Rydberg blockade on a pentagonal prism with all its sides capped, at detuning Δ = −1

Among 15 atoms, the blockaded pairs are the path 1–2–…–5, the path 6–7–…–10, 1–5, 1–6, 1–11, 1–15, 2–7, 2–11, 2–12, 3–8, 3–12, 3–13, 4–9, 4–13, 4–14, 5–10, 5–14, 5–15, 6–10, 6–11, 6–15, 7–11, 7–12, 8–12, 8–13, 9–13, 9–14, 10–14, 10–15. No such pair may be doubly excited. In units of half the Rabi frequency, H = −Σ σˣᵢ − Δk on the allowed configurations, where k counts excited atoms and Δ = −1. Bound the lowest energy E₀.

Bounds, including those on Hψ/ψ, ⟨k⟩ and the cliques' levels, are rounded outwards (lower ones down, upper ones up). Widths come from the printed bounds.

Keeping the blockade only inside the cliques {1,6,11}, {2,7,12}, {3,8,13}, {4,9,14}, {5,10,15} enlarges the space, which can only lower the energy. Each clique is then a superatom whose drive grows as √size, with lowest level −(−1 + √(1 + 4×3))/2 > −1.303, so E₀ ≥ −5×1.303 = −6.515.

Off-diagonal elements are ≤ 0, so E₀ ≥ min Hψ/ψ for any ψ > 0 (Barta). The N(k) configurations with k excitations leave at most F(k) atoms free to be excited. Take ψ = 0.44ᵏ. Then Hψ/ψ (last column) is lowest for an excited set that leaves the most free:
k | N | such a set | its free atoms | F | −k/0.44 + k − 0.44F ≥
0 | 1 | {} | {1…15} | 15 | −6.6
1 | 15 | {11} | {3,4,5,8,9,10,12,13,14,15} | 10 | −5.68
2 | 70 | {11,12} | {4,5,9,10,13,14,15} | 7 | −5.63
3 | 110 | {11,12,13} | {5,10,14,15} | 4 | −5.58
4 | 45 | {11,12,13,14} | {15} | 1 | −5.54
5 | 1 | {11…15} | {} | 0 | −6.37
So this ψ gives E₀ ≥ −6.60. From above, ψ = 0.35ᵏ weights the rows by N×0.1225ᵏ, mostly k = 0 (24.4%), k = 1 (44.8%), k = 2 (25.6%) and k = 3 (4.9%). The unrounded weights give ⟨k⟩ ≥ 1.118, so E₀ ≤ −(−1 + 2/0.35)⟨k⟩ ≤ −5.27.

Now let ψ be any function of k. Barta gives E₀ ≥ −5.78 if every ratio r(k) = ψ(k+1)/ψ(k) has F(k)r(k) ≤ 5.78 + k − k/r(k−1). Rounding each down:
  r(0) = 5.78/15 → 0.385
  r(1) = (5.78 + 1 − 1/0.385)/10 → 0.418
  r(2) = (5.78 + 2 − 2/0.418)/7 → 0.427
  r(3) = (5.78 + 3 − 3/0.427)/4 → 0.438
  r(4) = (5.78 + 4 − 4/0.438)/1 → 0.647
and finally 5.78 + 5 − 5/0.647 ≈ 3.1 ≥ 0. This is a tridiagonal eigenproblem with squared off-diagonals (k+1)F(k) = 15, 20, 21, 16, 5. Rayleigh's upper bound replaces F(k) by its mean (k+1)N(k+1)/N(k), giving 15, 2²×70/15 ≈ 18.7, 3²×110/70 ≈ 14.1, 4²×45/110 ≈ 6.55, 5²×1/45 ≈ 0.556.

Or each excited atom brings its own factor:
atoms | neighbours | factor | true occupation ≈
11…15 | 11: {1,2,6,7} | 0.45 | 0.10
1…10 | 1: {2,5,6,11,15} | 0.39 | 0.07
Of the 242 configurations, none is worse than the first of these three:
  {2,4,6,8} excited, none free: 4 − 4/0.39 ≥ −6.257
  none excited, all free: −10×0.39 − 5×0.45 ≥ −6.150
  {11…15} excited, none free: 5 − 5/0.45 ≥ −6.112
So E₀ ≥ −6.257, against −6.60 with one factor.

Barta's and Rayleigh's bounds, each optimized separately, with parameters counted after symmetry and widths relative to the 5.302 that driving provably gains:
  ψ(k), from the two tridiagonal eigenvalues (5 parameters): [−5.7714, −5.2843], 9.2%
  a factor per excited atom (2 parameters): [−6.1709, −5.2890], 17%
  × a function of k (6 parameters): [−5.6111, −5.2939], 6.0%
  × a factor per free atom (8 parameters): [−5.3349, −5.3018], 0.62%
  × second-neighbour pair factors (11 parameters): [−5.3104, −5.3019], 0.16%
  eigenvector (all 242 configurations): [−5.3021, −5.3020]

Eigenvectors also give E₀ ≥ −5.0115 at Δ = −1.25 and −5.6177 at −0.75. By concavity in Δ, the ground state's ⟨k⟩ lies between 4(5.302 − 5.0115) = 1.162 and 4(5.6177 − 5.302) = 1.2628.